Building the Kantorovich potential of three electrons on 10 sites of a triangular lattice

A finite lattice model has three electrons, at most one per site. Along two unit vectors at 60°, the sites are A (4,0), B (1,1), C (3,1), D (0,2), E (1,2), F (2,2), G (3,2), H (0,3), J (1,3), K (2,3):

        A
   B   C
  D E F G
   H J K

The Coulomb pair energy 100/r is rounded to w = 100, 58, 50, 38, 33, 29, 28 at squared distances r² = 1, 3, 4, 7, 9, 12, 13. The mean occupations are ρ = A 0.2, B 0.2, C 0.2, D 0.1, E 0.2, F 0.4, G 0.4, H 0.2, J 0.4, K 0.7. A plan is a mixture of configurations (lists of occupied sites) with these means, and V is the least mean repulsion of any plan. No quantum state with these occupations has less.

The pair energies are
   B   C   D   E   F   G   H   J   K
A 38 100  29  38  50  58  28  33  38
B     50 100 100  58  38  58  50  38
C         38  58 100 100  38  50  58
D            100  50  33 100  58  38
E                100  50 100 100  58
F                    100  58 100 100
G                         38  58 100
H                            100  50
J                                100

Given any potential u on the sites, call a configuration's repulsion minus its sum of u its net energy. If c is the lowest of the 120 net energies, averaging gives V ≥ c + Σ u_i ρ_i. Start from the Fermi–Amaldi potential, 2/3 of Σ_{j≠i} w_ij ρ_j, rounded: u = A 84, B 96, C 129, D 104, E 140, F 152, G 129, H 112, J 137, K 115. The lowest is CDJ, with c = 146 − 129 − 104 − 137 = −224, so V ≥ −224 + 370.3 = 146.3.

If every lowest configuration has at most k electrons in a set S, but ρ(S) > k, raising u on S by δ gains δ(ρ(S) − k), until a fuller configuration ties. Each step scans many sets for an S with a large gain. It lists the configurations that are lowest, then one that ties with them soonest and its present net energy. A site written twice counts double, and is raised by 2δ.
1. S = FJK has ρ = 1.5 but gets 1 from CDJ. AFJ has 2 there, at 183 − 84 − 152 − 137 = −190, so δ = 34. Now u = (84, 96, 129, 104, 140, 186, 129, 112, 171, 149), c = −258, V ≥ 163.3.
2. S = BEHK has ρ = 1.3 but gets none from AFJ, CDJ. CEK has 2 there, at 174 − 129 − 140 − 149 = −244, so δ = 14/2 = 7. Now u = (84, 103, 129, 104, 147, 186, 129, 119, 171, 156), c = −258, V ≥ 172.4.
3. S = GK has ρ = 1.1 but gets at most 1 from AFJ, CDJ, CEK, CHK, DFK. EGK has 2 there, at 208 − 147 − 129 − 156 = −224, so δ = 34. Now u = (84, 103, 129, 104, 147, 186, 163, 119, 171, 190), c = −292, V ≥ 175.8.
4. S = ACFG has ρ = 1.2 but gets 1 from CEK, CHK, DFK, EGK. AFK has 2 there, at 188 − 84 − 186 − 190 = −272, so δ = 20. Now u = (104, 103, 149, 104, 147, 206, 183, 119, 171, 190), c = −312, V ≥ 179.8.
5. S = JK has ρ = 1.1 but gets at most 1 from AFK, CEK, CHK, DFK, EGK, FGH. CJK has 2 there, at 208 − 149 − 171 − 190 = −302, so δ = 10. Now u = (104, 103, 149, 104, 147, 206, 183, 119, 181, 200), c = −322, V ≥ 180.8.
6. S = EFHJ has ρ = 1.2 but gets 1 from AFK, CEK, CHK, CJK, DFK, EGK. FHK has 2 there, at 208 − 206 − 119 − 200 = −317, so δ = 5. Now u = (104, 103, 149, 104, 152, 211, 183, 124, 186, 200), c = −327, V ≥ 181.8.
7. S = ADGHJ has ρ = 1.3 but gets at most 1 from AFK, CEK, CHK, CJK, DFK, EGK, FHK. BGJ has 2 there, at 146 − 103 − 183 − 186 = −326, so δ = 1. Now u = (105, 103, 149, 105, 152, 211, 184, 125, 187, 200), c = −328, V ≥ 182.1.
8. S = ADEHJ has ρ = 1.1 but gets 1 from AFK, BGJ, CHK, CJK, DFK, EGK, FHK. AGJ has 2 there, at 149 − 105 − 184 − 187 = −327, so δ = 1. Now u = (106, 103, 149, 106, 153, 211, 184, 126, 188, 200), c = −329, V ≥ 182.2.
9. S = ABCDEEFHJ has ρ = 2.1 but gets 2 from AFK, AGJ, BGJ, CHK, CJK, DFK, DGJ, EGK, FHK. CEK has 3 there, at 174 − 149 − 153 − 200 = −328, so δ = 1. Now u = (107, 104, 150, 107, 155, 212, 184, 127, 189, 200), c = −331, V ≥ 182.3.

The lowest configurations can now be mixed into ρ, and such a plan attains the bound:
probability | configuration | repulsion | sum of u
0.2 | AFK | 50 + 38 + 100 = 188 | 519
0.2 | BGJ | 38 + 50 + 58 = 146 | 477
0.2 | FHK | 58 + 100 + 50 = 208 | 539
0.1 | CEK | 58 + 58 + 58 = 174 | 505
0.1 | CJK | 50 + 58 + 100 = 208 | 539
0.1 | DGJ | 33 + 58 + 58 = 149 | 480
0.1 | EGK | 50 + 58 + 100 = 208 | 539
Hence V = 0.2·188 + 0.2·146 + 0.2·208 + 0.1·174 + 0.1·208 + 0.1·149 + 0.1·208 = 182.3, which is 95.46 below the mean field, Σ_{i<j} w_ij ρ_i ρ_j = 277.76. Relative to that 95.46, the gap was 38% initially, 10% after step 2, 1.6% after step 5, 0.21% after step 7 and 0.10% after step 8.

Since c doesn't depend on ρ, the same u is a tangent bound for every other density:
charge moved | tangent bound | exact | an optimal plan
0.1 from B to C | 182.3 + 0.1·46 = 186.9 | 187.3 | 0.2 AFK + 0.2 CJK + 0.1 BGJ + 0.1 CEK + 0.1 DGJ + 0.1 EGK + 0.1 FGH + 0.1 FHK
0.1 from B to H | 182.3 + 0.1·23 = 184.6 | 184.6 | 0.3 FHK + 0.1 AFK + 0.1 AGJ + 0.1 BGJ + 0.1 CEK + 0.1 CJK + 0.1 DGJ + 0.1 EGK
0.3 from J to A | 182.3 − 0.3·82 = 157.7 | 164 | 0.2 AEK + 0.2 AFK + 0.2 CHK + 0.1 AGJ + 0.1 BFG + 0.1 BGK + 0.1 DFG
0.4 from J to F | 182.3 + 0.4·23 = 191.5 | 198.3 | 0.2 AFK + 0.2 BFK + 0.2 FGH + 0.1 CEK + 0.1 CFK + 0.1 DFG + 0.1 EGK